Temple's bound for H₁₂¹¹⁺ as a cuboctahedron

Nuclei 1–12 (charge 1) are 2 from the origin along the permutations of (±1,±1,0). They are held fixed. An electron in ℝ³, at distances r₁, …, r₁₂ from them, has H = −½Δ − 1/r₁ − … − 1/r₁₂ in atomic units. We enclose its ground energy E from a trial function's mean ⟨H⟩ and variance σ².

Bounds are rounded outwards (lower ones down, upper ones up), and gaps come from the printed numbers. Each basis's ⟨H⟩ and Eckart's numerator are rounded up, and ρ and Eckart's denominator down.

The point group Oh makes all 12 sites equivalent. The distances, which the sums use unrounded, are
site | to 1–12 | others' charge/distance, summed | ⟨H⟩ in its 1s orbital
1 | 2 (×4), 2.83 (×2), 3.46 (×4), 4 | 4.11 | −4.49

The ground state has no node, so the group leaves it unchanged, and all trial functions below are invariant too. If ρ is at most the next level of that symmetry, then ⟨(H−E)(H−ρ)⟩ ≥ 0, so E ≥ ⟨H⟩ − σ²/(ρ − ⟨H⟩) once ⟨H⟩ < ρ. Birman–Schwinger with N Sturmian shells on each of the 12 sites and a bounded tail certifies these floors under the first three such levels:
N | lowest | second | third | time
2 | −11.0 | −8.83 | −8.70 | 30 ms
4 | −5.84 | −4.71 | −4.10 | 20 ms
6 | −5.47 | −4.02 | −2.93 | 30 ms
8 | −5.44 | −3.96 | −2.76 | 40 ms
12 | −5.44 | −3.95 | −2.74 | 0.1 s
20 | −5.430 | −3.942 | −2.729 | 2.0 s
So take ρ = −3.95.

As a first trial function u, add up
10e^(−0.5rᵢ²) + 6e^(−3rᵢ²) for i = 1–12.
With T = −½Δ and V = T − H, normalized u has ⟨T⟩ = 0.35, ⟨V⟩ = 5.50, ‖Tu‖² = 0.529, 2⟨Tu,Vu⟩ = 4.863 and ⟨V²⟩ = 31.532. So ⟨H⟩ is in [−5.15, −5.14] and σ² = ‖Hu‖² − ⟨H⟩² ≈ 0.529 − 4.863 + 31.532 − 26.505, from unrounded integrals, is at most 0.694, which gives E ≥ −5.15 − 0.694/1.19 ≥ −5.74.

Now give each site Gaussians with exponents 0.025×2.5ʲ, j = 0–31 for s, 1–10 for p, 1–6 for d and 2–4 for f, and keep their combinations of that symmetry; the interval integrals take 41 s. Temple uses the Ritz vector, and Lehmann's bound is Temple's maximized over the basis, which grows in j or in angular momentum, whichever gives the smaller σ². The split is the percentage of σ² within 0.12 of a site, from 0.12 to 1.2, and beyond 1.2 (uncertified).
basis | size | ⟨H⟩ | σ² ≤ | split | Temple | Lehmann | its gap/(−E)
s, j≤3 | 4 | −5.144 | 0.893 | 21/49/30 | −5.90 | −5.85 | 13%
sp, j≤3 | 7 | −5.376 | 0.393 | 34/51/15 | −5.66 | −5.64 | 4.9%
sp, j≤6 | 13 | −5.409 | 0.248 | 64/17/19 | −5.58 | −5.57 | 3.0%
sp, j≤10 | 21 | −5.4109 | 0.105 | 35/22/43 | −5.483 | −5.465 | 1.0%
spd, j≤10 | 33 | −5.4292 | 0.0350 | 97/1/2 | −5.453 | −5.445 | 0.29%
spd, j≤15 | 38 | −5.42925 | 0.00457 | 78/8/14 | −5.4324 | −5.4322 | 0.054%
spd, j≤20 | 43 | −5.429258 | 0.00141 | 27/27/46 | −5.43022 | −5.42989 | 0.012%
spdf, j≤20 | 49 | −5.429398 | 0.000397 | 91/5/4 | −5.42967 | −5.42966 | 0.0048%
spdf, j≤25 | 54 | −5.4293987 | 7.48×10⁻⁵ | 54/25/21 | −5.429450 | −5.429444 | 0.00083%
spdf, j≤31 | 60 | −5.4293987 | 4.08×10⁻⁵ | 15/46/39 | −5.429427 | −5.429421 | 0.00041%
In the last row Temple's bound is 4.08×10⁻⁵/1.48 ≈ 2.8×10⁻⁵ under ⟨H⟩, and beats the Sturmian floor −5.430.

Raising the top exponent from 238 to 23283 divides σ² by 7.7 and lifts Temple's bound by 0.021, while the unrounded ⟨H⟩ moves by 5×10⁻⁶.

Leaving out some of the 60 functions moves the two unrounded bounds as follows:
left out | ⟨H⟩ rises by | Lehmann falls by
j>10 | 5.3×10⁻⁶ | 0.0083
exponents up to 0.0625 | 3.1×10⁻⁶ | 9.9×10⁻⁶
p | 0.0039 | 0.014
d | 0.014 | 0.0015
f | 0.00014 | 0.00018

The second level's floor from N = 2, −8.83, is under E itself and can't serve as ρ. With ρ = −4.71 from N = 4, Temple's last gap would be 5.7×10⁻⁵ in place of 2.8×10⁻⁵. Ignoring symmetry, ρ couldn't exceed the first excited level, about −4.861 (uncertified), which would widen the gap at least 2.6-fold. Lehmann's method with two levels under ρ = −2.73 gives E ≥ −5.429410. Its floor for the second level of this symmetry, with the second Ritz value, puts that level in [−3.94080, −3.94027], which is [1.48859, 1.48914] above E. By Eckart's inequality, at most (⟨H⟩ − E)/(ρ − E) ≤ 1.2×10⁻⁵/1.47 ≤ 8.2×10⁻⁶ of the last Ritz vector's squared norm lies outside the true state. Altogether −5.42941 ≤ E ≤ −5.4293987.